Intermediate Hamiltonians for the Deutsch potential

In the continuum in three dimensions, H = −½∇² + V(r) in atomic units, with V(r) = −(1 − e^(−0.25r))/r. Bound the lowest level E with ℓ = 0 and with ℓ = 1, by splitting off a solvable Coulomb Hamiltonian H₀ and projecting the rest on N functions. Errors, in brackets, are relative to the binding energy.

Bounds are rounded outwards (lower ones down, upper ones up), and the Sturmians' κ and Z in the safe direction. Errors come from the printed numbers.

Write H = H₀ + W with W > 0. By Cauchy–Schwarz, W ≥ Σ|i⟩(B⁻¹)ᵢⱼ⟨j| for any N functions, where Bᵢⱼ = ⟨i|1/W|j⟩. Bazley takes H₀'s lowest eigenstates, so the levels are bounded below by those of an N×N matrix, but capped at the first level of H₀ that is left out. Ritz's upper bound uses ⟨i|W|j⟩ in place of B⁻¹. Integrals and eigenvalues are enclosed in interval arithmetic, and errors are measured from the middle of a validated node count's interval. The tables give that matrix's lowest eigenvalue, the cap, and the resulting bounds.

For ℓ = 0, −0.110524124 < E < −0.110524123, and the next level is between −0.05571 and −0.05570. The base potential −1.05/r leaves W = 0.05/r + e^(−0.25r)/r. H₀'s levels begin −0.55125, −441/3200 and −49/800, and its first two reduced radial functions are r e^(−21r/20) and (1 − 21r/40)r e^(−21r/40). In the first, ⟨1/W⟩ ≈ 2.17873, whose inverse 0.458983 replaces ⟨W⟩ = 787269/883600 ≈ 0.890979. For N = 2, with normalized functions, B ≈ [[2.17873, −1.57617], [−1.57617, 25.5700]] and B⁻¹ ≈ [[0.480406, 0.0296129], [0.0296129, 0.0409337]].
N | matrix's lowest | cap | lower | Ritz | lower, next level
1 | −0.0923 | −441/3200 | −0.138 (25%) | 0.340 (408%) | −0.1379 (148%)
2 | −0.11621 | −49/800 | −0.1163 (5.2%) | −0.1081 (2.2%) | −0.0613 (10%)
3 | −0.11578 | −441/12800 | −0.1158 (4.8%) | −0.1084 (1.9%) | −0.0587 (5.4%)
4 | −0.11569 | −0.02205 | −0.1157 (4.7%) | −0.1084 (1.9%) | −0.0587 (5.4%)
6 | −0.11565 | −9/800 | −0.1157 (4.7%) | −0.1084 (1.9%) | −0.0587 (5.4%)
The cap sets the lower bound on E at N = 1.

The deeper base −3.3/r, tuned for N = 6, has the levels −5.445, −1.36125 and −0.605. In its lowest state, ⟨1/W⟩ ≈ 0.143819, whose inverse 6.95318 replaces ⟨W⟩ = 19995591/1876900 ≈ 10.6535. For N = 2, with normalized functions, B ≈ [[0.143819, −0.0570846], [−0.0570846, 0.628179]] and B⁻¹ ≈ [[7.21337, 0.655501], [0.655501, 1.65147]].
N | matrix's lowest | cap | lower | Ritz | lower, next level
1 | 1.508 | −1.36125 | −1.37 (1140%) | 5.21 (4810%) | −1.37 (2360%)
2 | 0.0414 | −0.605 | −0.605 (447%) | 0.138 (225%) | −0.605 (986%)
3 | −0.0970 | −0.3403125 | −0.341 (209%) | −0.085 (23%) | −0.341 (512%)
4 | −0.110947 | −0.2178 | −0.218 (97%) | −0.1091 (1.3%) | −0.218 (291%)
6 | −0.111322 | −1089/9800 | −0.11133 (0.73%) | −0.11002 (0.46%) | −0.1112 (99.6%)
The cap sets the lower bound on E at N = 1, 2, 3 and 4.

Bound Coulomb states are not complete, but the Sturmians Sₙ, which are r e^(−κr) times Laguerre polynomials orthonormal in the weight 1/r, are. With a base −Z/r, they make H₀ + ½κ² diagonal, with entries κ(n + 1) − Z for n = 0, 1, …. Projecting W on Sₙ/r then proves E ≥ −½κ² if that diagonal plus B⁻¹ is positive, and no omitted entry is negative. Any Z ≥ 1 keeps W positive, and Z is taken about as large as the omitted entries allow. The Ritz column uses its own κ, at which −½κ² is its result. For N = 1, κ = 0.525 and Z = 1.05 give the entries −0.525 and 0, and B⁻¹ ≈ 0.639599 lifts the first to 0.11. For N = 2, κ = 0.47019 and Z = 1.41 give the entries −0.93981, −0.46962 and 0.00057. Then B ≈ [[1.00621869, −0.217998215], [−0.217998215, 1.30753139]], and the sum [[0.09125290, 0.1719040], [0.1719040, 0.3238407]] has determinant 4.2×10⁻⁷.
N | κ | Z | lower | Sturmian Ritz | time
1 | 0.525 | 1.05 | −0.138 (25%) | −0.084 (24%) | 50 ms
2 | 0.47019 | 1.41 | −0.110540 (0.014%) | −0.1095 (0.93%) | 0.1 s
3 | 0.47015791 | 1.88 | −0.11052424 (0.00011%) | −0.110505 (0.017%) | 0.2 s
From below, two Sturmians beat the best result with six bound states.

For ℓ = 1, −0.070242496 < E < −0.070242495, and the next level is between −0.03870 and −0.03869. With the base −1.05/r, H₀'s levels begin −441/3200, −49/800 and −441/12800, and its first two reduced radial functions are r²e^(−21r/40) and (1 − 7r/40)r²e^(−7r/20). In the first, ⟨1/W⟩ ≈ 17.8472, whose inverse 0.0560312 replaces ⟨W⟩ = 22819629/182790400 ≈ 0.124840. For N = 2, with normalized functions, B ≈ [[17.84718, −18.53677], [−18.53677, 139.2421]] and B⁻¹ ≈ [[0.0650218, 0.00865611], [0.00865611, 0.00833409]].
N | matrix's lowest | cap | lower | Ritz | lower, next level
1 | −0.08178 | −49/800 | −0.0818 (16%) | −0.0129 (82%) | −0.0613 (58%)
2 | −0.07603 | −441/12800 | −0.0761 (8.3%) | −0.0684 (2.6%) | −0.0497 (28%)
3 | −0.07467 | −0.02205 | −0.0747 (6.3%) | −0.0689 (1.9%) | −0.0466 (20%)
4 | −0.07414 | −49/3200 | −0.0742 (5.6%) | −0.0691 (1.6%) | −0.0453 (17%)
6 | −0.07372 | −441/51200 | −0.0738 (5.1%) | −0.06926 (1.4%) | −0.0443 (14%)

The deeper base −2.9/r, tuned for N = 6, has the levels −1.05125, −841/1800 and −841/3200. In its lowest state, ⟨1/W⟩ ≈ 0.688805, whose inverse 1.45179 replaces ⟨W⟩ ≈ 1.89832. For N = 2, with normalized functions, B ≈ [[0.6888055, −0.2816820], [−0.2816820, 1.955763]] and B⁻¹ ≈ [[1.54265, 0.222183], [0.222183, 0.543310]].
N | matrix's lowest | cap | lower | Ritz | lower, next level
1 | 0.4005 | −841/1800 | −0.468 (566%) | 0.848 (1310%) | −0.468 (1110%)
2 | −0.02037 | −841/3200 | −0.263 (274%) | 0.0082 (112%) | −0.263 (580%)
3 | −0.06672 | −0.1682 | −0.1682 (139%) | −0.0641 (8.7%) | −0.169 (337%)
4 | −0.0702158 | −841/7200 | −0.1169 (66%) | −0.070164 (0.11%) | −0.1169 (202%)
6 | −0.07024758 | −841/12800 | −0.0702476 (0.0073%) | −0.0702374 (0.0073%) | −0.0658 (70%)
The cap sets the lower bound on E at N = 1, 2, 3 and 4.

With Sturmians, the entries are κ(n + 2) − Z. For N = 1, κ = 0.37524 and Z = 1.12 give the entries −0.36952 and 0.00572, and B⁻¹ ≈ 0.369530 lifts the first to 0.000010. For N = 2, κ = 0.37484 and Z = 1.49 give the entries −0.74032, −0.36548 and 0.00936. Then B ≈ [[1.29578796, −0.263086489], [−0.263086489, 1.47710226]], and the sum [[0.06036560, 0.1426100], [0.1426100, 0.3369214]] has determinant 8.5×10⁻⁷.
N | κ | Z | lower | Sturmian Ritz | time
1 | 0.37524 | 1.12 | −0.07041 (0.24%) | −0.0616 (12%) | 50 ms
2 | 0.37484 | 1.49 | −0.070253 (0.015%) | −0.070212 (0.043%) | 0.1 s
3 | 0.3748157 | 1.87 | −0.07024341 (0.0013%) | −0.070225 (0.025%) | 0.2 s
4 | 0.37481359 | 2.2 | −0.07024262 (0.00018%) | −0.0702402 (0.0033%) | 0.3 s
From below, three Sturmians beat the best result with six bound states.